Ground-state bootstrap of an anharmonic well in a magnetic field

A spinless particle of unit mass and charge moves in ℝ³, with ħ = 1, in a uniform field B = 1 along z. H = ½(p − A)² + V, with A = ½B(−y, x, 0) and
  V = 2x² + 0.1x⁴ + y² + y⁴ + 2z² + z⁴ + 0.5x²y² + 0.5x²z² − 0.5yz.
Bound the ground energy E₀ on both sides.

Bounds, including those on V and trial energies, are rounded outwards (lower ones down, upper ones up). Widths and growth factors come from the printed numbers, and keep two significant digits.

Expanded,
  H = 0.5p_x² + 0.5p_y² + 0.5p_z² − 0.5xp_y + 0.5yp_x + 0.1x⁴ + 0.5x²y² + 0.5x²z² + y⁴ + z⁴ + 2.125x² + 1.125y² − 0.5yz + 2z².
Means are averaged over the symmetries x → −x with complex conjugation; (x, y, z) → (−x, −y, −z). The equations of motion are
  i[H, x] = p_x + 0.5y
  i[H, y] = p_y − 0.5x
  i[H, z] = p_z
  i[H, p_x] = 0.5p_y − 0.4x³ − xy² − xz² − 4.25x
  i[H, p_y] = −0.5p_x − x²y − 4y³ − 2.25y + 0.5z
  i[H, p_z] = −x²z − 4z³ + 0.5y − 4z
and stationarity gives
  O = xy: ⟨xp_y⟩ + ⟨yp_x⟩ − 0.5⟨x²⟩ + 0.5⟨y²⟩ = 0
  O = xp_x: ⟨p_x²⟩ + 0.5⟨xp_y⟩ + 0.5⟨yp_x⟩ − 0.4⟨x⁴⟩ − ⟨x²y²⟩ − ⟨x²z²⟩ − 4.25⟨x²⟩ = 0
  O = yp_y: ⟨p_y²⟩ − 0.5⟨xp_y⟩ − 0.5⟨yp_x⟩ − ⟨x²y²⟩ − 4⟨y⁴⟩ − 2.25⟨y²⟩ + 0.5⟨yz⟩ = 0
  O = zp_z: ⟨p_z²⟩ − ⟨x²z²⟩ − 4⟨z⁴⟩ + 0.5⟨yz⟩ − 4⟨z²⟩ = 0
No operator lowers the ground energy, so ⟨O†[H, O]⟩ ≥ 0:
  O = x − iy: −⟨xp_y⟩ + ⟨yp_x⟩ + 0.5⟨x²⟩ + 0.5⟨y²⟩ + 1 ≥ 0
  O = p_x + ip_y: −0.5⟨p_x²⟩ − 0.5⟨p_y²⟩ + 0.4⟨x³p_y⟩ − ⟨x²yp_x⟩ + ⟨xy²p_y⟩ + ⟨xz²p_y⟩ − 4⟨y³p_x⟩ + 4.25⟨xp_y⟩ − 2.25⟨yp_x⟩ + 0.5⟨zp_x⟩ + 1.1⟨x²⟩ + 6.5⟨y²⟩ + 0.5⟨z²⟩ + 3.25 ≥ 0
  O = p_x − ip_y: 0.5⟨p_x²⟩ + 0.5⟨p_y²⟩ − 0.4⟨x³p_y⟩ + ⟨x²yp_x⟩ − ⟨xy²p_y⟩ − ⟨xz²p_y⟩ + 4⟨y³p_x⟩ − 4.25⟨xp_y⟩ + 2.25⟨yp_x⟩ − 0.5⟨zp_x⟩ + 1.1⟨x²⟩ + 6.5⟨y²⟩ + 0.5⟨z²⟩ + 3.25 ≥ 0
  O = p_x − ix: −⟨p_x²⟩ + 0.5⟨xp_y⟩ − 0.5⟨yp_x⟩ − 0.4⟨x⁴⟩ − ⟨x²y²⟩ − ⟨x²z²⟩ − 3.65⟨x²⟩ + 0.5⟨y²⟩ + 0.5⟨z²⟩ + 2.625 ≥ 0
  O = p_z − iz: −⟨p_z²⟩ − ⟨x²z²⟩ − 4⟨z⁴⟩ + 0.5⟨x²⟩ + 0.5⟨yz⟩ + 2⟨z²⟩ + 2.5 ≥ 0
Products of x and p are Weyl-ordered.

The lowest Landau level and V ≥ −0.001, which a sum of squares proves, give E₀ ≥ 0.499. With mixed moments, H equals 2.96 + 0.144x²z² + Σ v†Gv, where the positive pivots of G's Gaussian elimination show that it is a sum of squares:
  v = (z², y², x², 1), G = [1, 0, 0.178, −0.265; 0, 1, 0.25, −0.3275; 0.178, 0.25, 0.1, −0.1275; −0.265, −0.3275, −0.1275, 0.189], pivots ≈ 1.0, 1.0, 0.0058, 0.011
    v†Gv = 0.1x⁴ + 0.5x²y² + 0.356x²z² + y⁴ + z⁴ − 0.255x² − 0.655y² − 0.53z² + 0.189
  v = (p_z, p_y, ip_x, iz, iy, x), G = [0.5, 0, −0.003, −1.12, 0.061, 0; 0, 0.5, −0.123, 0.06, −0.939, −0.25; −0.003, −0.123, 0.5, 0, 0.25, 1.09; −1.12, 0.06, 0, 2.53, −0.25, −0.014; 0.061, −0.939, 0.25, −0.25, 1.78, 0.512; 0, −0.25, 1.09, −0.014, 0.512, 2.38], pivots ≈ 0.50, 0.50, 0.47, 0.014, 0.0082, 0.0028
    v†Gv = 0.5p_x² + 0.5p_y² + 0.5p_z² − 0.5xp_y + 0.5yp_x + 2.38x² + 1.78y² − 0.5yz + 2.53z² − 3.149
So E₀ ≥ 2.96.

By themselves, squares O†O with O above weight 2 add nothing, since their leading terms can't cancel. They count in the rows that impose both ⟨O†O⟩ ≥ 0 and ⟨O†[H, O]⟩ ≥ 0. The weights are 1 for x, y and z and 2 for each momentum. The table has the least and greatest ⟨H⟩ that the constraints allow, for all O up to a weight, from exactly checked semidefinite duals. The width between them is relative to E₀ − min V ≈ 3.19.

constraints | free moments | lower | upper | width | seconds
squares only | 21 | 2.98 | none | — | 0.03
both, weight 2 | 20 | 2.98 | 3.53 | 0.17 | 0.07
both, weight 3 | 56 | 3.19011 | 3.203 | 0.0040 | 0.3
both, weight 4 | 121 | 3.1908614 | 3.190918 | 1.8×10⁻⁵ | 4
both, weight 5 | 245 | 3.19086345 | 3.19086348 | 9.4×10⁻⁹ | 58

A trial state with 24 oscillator states a mode gives E₀ ≤ 3.19086346. With constraints left out at weight 3, each bound's distance from the opposite end of the best interval, [3.19086345, 3.19086346], grows by the factor in brackets:

restriction | lower | upper
momenta appear in no product | 3.1875 (×4.5) | 3.51 (×26)
no O above weight 2 mixes variables | 3.177 (×18) | 3.210 (×1.6)
⟨O†[H, O]⟩ ≥ 0 only to weight 2, stationarity kept | 2.98 (×280) | 3.53 (×28)
⟨O†O⟩ only to weight 2 | 2.99 (×270) | 3.53 (×28)

With ⟨H⟩ at most the trial state's energy, the constraints bound other means, beside uncertified values.

mean of | certified at weight 3 | an optimum with squares only
L = xp_y − yp_x | [0.00004, 0.00060] | 0.0019
x² + y² | [0.4499, 0.4510] | 0.50
x² − y² | [−0.0009, 0.0005] | −0.041
(x² + y²)² | [0.3923, 0.3961] | 0.39

The trial states (x + iy)ᵐ exp(−(x² + y²)/4v − z²/0.8) have energies
  m = 0: 0.25/v + 1.145 + 3.35v + 3.8v² ≤ 3.203 at v = 0.22
  m = 1: 0.5/v + 0.645 + 6.7v + 11.4v² ≤ 4.936 at v = 0.21
At B = 0, weight 3 and a trial state put the ground energy in [3.13319, 3.13400], so the diamagnetic shift is in [0.056863, 0.057674]. In other fields, at weight 3:

B | E₀ | ⟨xp_y − yp_x⟩
0.5 | [3.147, 3.162] | [−0.0005, 0.0016]
1.5 | [3.259, 3.272] | [−0.0001, 0.0025]
2 | [3.353, 3.365] | [0.00001, 0.0027]